Certified correlations of the spin-½ Heisenberg diamond chain with bonds between its nodes

Each cell n ∈ ℤ has spins aₙ, bₙ and cₙ of length ½ (ħ = 1), and

H = Σₙ [aₙ·bₙ + aₙ·cₙ + bₙ·aₙ₊₁ + cₙ·aₙ₊₁ + 0.5 bₙ·cₙ + 1.5 aₙ·aₙ₊₁].

Bound the mean of O = aₙ·bₙ₊₂, averaged over n, in every ground state, and then other correlations.

Bounds are rounded outwards (lower ones down, upper ones up). Widths come from the printed bounds.

The spectrum of O runs from −0.75 to 0.25. A matrix-product state of bond dimension χ = 48 has energy at most U = −1.1184 per cell. A ground state of H is a trial state for H + tΣₙO, so if that operator's energy is at least L(t), then t⟨O⟩ ≥ L(t) − U.

Averaged over translations, any state's density matrix on the consecutive sites a₁, b₁, c₁, a₂, b₂, c₂, a₃, b₃, c₃, a₄, b₄ (written a₁…b₄) has equal marginals on its first and last eight spins. Minimizing the energy over all such matrices, at round values of t picked with hindsight from the optimization below, gives:

t | L(t) | ⟨O⟩
−0.5 | −1.199 | ≤ 0.162
−0.2 | −1.1465 | ≤ 0.141
−0.1 | −1.1350 | ≤ 0.166
0.05 | −1.1255 | ≥ −0.142
0.1 | −1.1289 | ≥ −0.105
0.2 | −1.1408 | ≥ −0.112

With t optimized for each side, and shown rounded, the interval closes as follows. Each row rests on separate certificates, which are not printed. Widths are fractions of the operator's spectral range.

best cluster tried of each length, by L(0) | L(0) | best t (lower, upper) | ⟨O⟩ | width | time
a₁…b₃ | −1.12501 | 0.149, −0.49 | −0.499 to 0.233 | 73% | 0.1 s
a₁…c₃ | −1.12501 | 0.13, −0.32 | −0.478 to 0.220 | 70% | 0.2 s
a₁…a₄ | −1.12501 | 0.195, −0.198 | −0.367 to 0.182 | 55% | 0.7 s
a₁…b₄ | −1.12501 | 0.115, −0.254 | −0.105 to 0.138 | 24% | 3 s

Without any U, a₁…b₄ allows −0.75 to 0.25; with U = −0.583 (χ = 1), −0.668 to 0.25; with U = −1.038 (χ = 2), −0.324 to 0.247; with U = −1.103 (χ = 4), −0.180 to 0.188.

The same method bounds other means. The last two columns, from the density matrix that gives L(0) and from the trial state, are uncertified.

operator | spectral range | proved on a₁…b₄ | width | at L(0) | trial state
aₙ·bₙ | 1 | −0.400 to 0.090 | 49% | −0.111 | −0.335
bₙ·cₙ | 1 | −0.75 to 0.25 | 100% | −0.425 | 0.250
aₙ·aₙ₊₁ | 1 | −0.501 to 0.087 | 59% | −0.312 | 0.064
cₙ·bₙ₊₁ | 1 | −0.134 to 0.184 | 32% | 0.000 | 0.158
aₙ·bₙ₊₁ | 1 | −0.070 to 0.136 | 21% | 0.060 | −0.041
cₙ·bₙ₊₂ | 1 | −0.404 to 0.192 | 60% | −0.114 | 0.099
aₙ·aₙ₊₂ | 1 | −0.086 to 0.25 | 34% | 0.079 | 0.023
aₙ·bₙ₊₂ | 1 | −0.105 to 0.138 | 24% | 0.060 | −0.060
cₙ·bₙ₊₃ | 1 | −0.384 to 0.199 | 58% | 0.000 | 0.120

The signs of ⟨aₙ·bₙ⟩, ⟨bₙ·cₙ⟩, ⟨aₙ·aₙ₊₁⟩, ⟨cₙ·bₙ₊₁⟩, ⟨aₙ·bₙ₊₁⟩, ⟨cₙ·bₙ₊₂⟩, ⟨aₙ·aₙ₊₂⟩, ⟨aₙ·bₙ₊₂⟩ and ⟨cₙ·bₙ₊₃⟩ stay open.